Delsarte–Yudin bounds for 33 particles on the sphere S³ with the double-Gaussian potential exp(−r²) − 0.25 exp(−0.25r²)

N = 33 classical particles lie on the unit sphere in ℝ⁴, and r is the chord between two. The energy E sums exp(−r²) − 0.25 exp(−0.25r²) over all 528 pairs, and E₀ is its minimum. Particles may coincide.

Bounds, including those on the energy's second difference in N, are rounded outwards (lower ones down, upper ones up). Gaps and the slack on the trial come from the printed bounds.

Write exp(−r²) − 0.25 exp(−0.25r²) as f(t), with t = x·y = 1 − r²/2. The zonal polynomials of S³ are P₁ = t, P₂ = (4t² − 1)/3, P₃ = 2t³ − t, P₄ = (16t⁴ − 12t² + 1)/5, P₅ = (16t⁵ − 16t³ + 3t)/3, … By the addition theorem, each structure factor S_k = 1 + (2/33) Σ_pairs P_k(t) is a sum of squares. For h = Σ c_k P_k,
E = 544.5 c₀ − 16.5 h(1) + Σ_pairs (f − h) + 16.5 Σ_(k≥1) c_k S_k,
so E₀ ≥ 544.5 c₀ − 16.5 h(1) if h ≤ f and c₁, c₂, … ≥ 0. Numerically f = 0.0588 + 0.296 P₁ + 0.245 P₂ + 0.108 P₃ + 0.0331 P₄ + 0.00779 P₅ + 0.00149 P₆ + 0.000240 P₇ + (3.34×10⁻⁵) P₈ + … No coefficient with 1 ≤ k ≤ 20 is below −10⁻⁵.

Linear programs find h, and interval arithmetic proves h ≤ f. The dual optimum (uncertified) gives a particle w partners at each contact point t, and its first negative S_k shows the least degree worth trying next.
degree | t (w) with w ≥ 0.01 | f(t) | lower bound | next S_k ≤ −0.002 (k ≤ 20) | seconds
1 | −0.031 (32) | −0.022 | −11.7 | S₂ = −9.6 | 0.04
2 | −1 (6.2), 0.202 (25.8) | −0.074, 0.035 | 7.2 | S₃ = −10 | 0.04
3 | −0.529 (15.2), 0.422 (16.8) | −0.069, 0.127 | 17.75 | S₄ = −4.5 | 0.03
4 | −1 (2.1), −0.331 (16.8), 0.504 (13.1) | −0.074, −0.059, 0.176 | 19.349 | S₅ = −3.8 | 0.03
5 | −0.749 (6.7), −0.126 (14.8), 0.559 (10.5) | −0.074, −0.037, 0.213 | 19.6699 | S₆ = −0.74 | 0.05
7 | −1 (0.52), −0.68 (7.3), −0.087 (14.1), 0.566 (10.1) | −0.074, −0.073, −0.031, 0.219 | 19.6813 | S₉ = −1.9 | 0.06
9 | −0.866 (2.2), −0.606 (6.2), −0.074 (13.5), 0.567 (10) | −0.074, −0.072, −0.029, 0.219 | 19.6819 | S₁₀ = −1.6 | 0.07
12 | −0.913 (0.79), −0.725 (5.3), −0.32 (5.6), −0.022 (10.4), 0.57 (9.9) | −0.074, −0.074, −0.058, −0.02, 0.222 | 19.6827 | S₁₇ = −0.24 | 0.08
20 | −0.923 (0.61), −0.777 (1.9), −0.7 (3.7), −0.314 (5.6), −0.021 (10.3), 0.57 (9.9) | −0.074, −0.074, −0.073, −0.057, −0.02, 0.222 | 19.6827 | – | 0.09

The best of 300 descents has, numerically, 18 kinds of site, with t from −0.857 to 0.674. Its S_k start 0, 9×10⁻⁷, 2×10⁻⁷, 6.1×10⁻⁵, 0.0047, 0.42, 3.3, 1.5. Its verified energy gives 19.6827 ≤ E₀ ≤ 19.6931. Random positions average 31.07, so the correlation energy (the amount that the upper bound saves) is 11.38. Relative to the correlation energy, the gap is 276% at degree 1, 110% at 2, 17% at 3, 3.0% at 4, 0.20% at 5, 0.10% at 7, 0.098% at 9, 0.091% at 12 and 0.091% at 20.

A short certificate is exactly
h = 0.0587417 + 0.295202 P₁ + 0.244066 P₂ + 0.107441 P₃ + 0.032248 P₄ + 0.007024 P₅ + 0.000957 P₆,
with h ≤ f proved on 13 subintervals. It has h(1) = 0.7456797 against f(1) = 0.75, so E₀ ≥ 19.6811. Its slack on the trial is 0.0120. From unrounded values, the S_k supply 60.9% of that, including S₅ (4.6%) and S₆ (56.0%). The table shares out the rest, assigning the trial's pairs to the nearest local minimum of f − h.
t | P₁, P₂, P₃, P₄, P₅, P₆ | f | h | pairs | share of slack
−1 | −1, 1, −1, 1, −1, 1 | −0.0736542 | −0.0736543 | 24 | 2.2%
−0.679 | −0.679, 0.281, 0.053, −0.226, 0.221, −0.095 | −0.0731768 | −0.0731771 | 98 | 4.0%
−0.088 | −0.088, −0.323, 0.087, 0.182, −0.084, −0.117 | −0.0316109 | −0.0316113 | 232 | 11.7%
0.566 | 0.566, 0.094, −0.203, −0.24, −0.091, 0.083 | 0.2185578 | 0.2185573 | 174 | 21.2%

The same h gives E₀ ≥ 0.02937085N² − 0.37283985N for every N.
N | lower | upper
31 | 16.6673 | 16.6886
32 | 18.1448 | 18.1634
33 | 19.6811 | 19.6931
34 | 21.27614 | 21.28269
35 | 22.92989 | 22.93940
With the best bounds for 33, this puts E₀(34) − 2E₀(33) + E₀(32) between 0.034 and 0.081.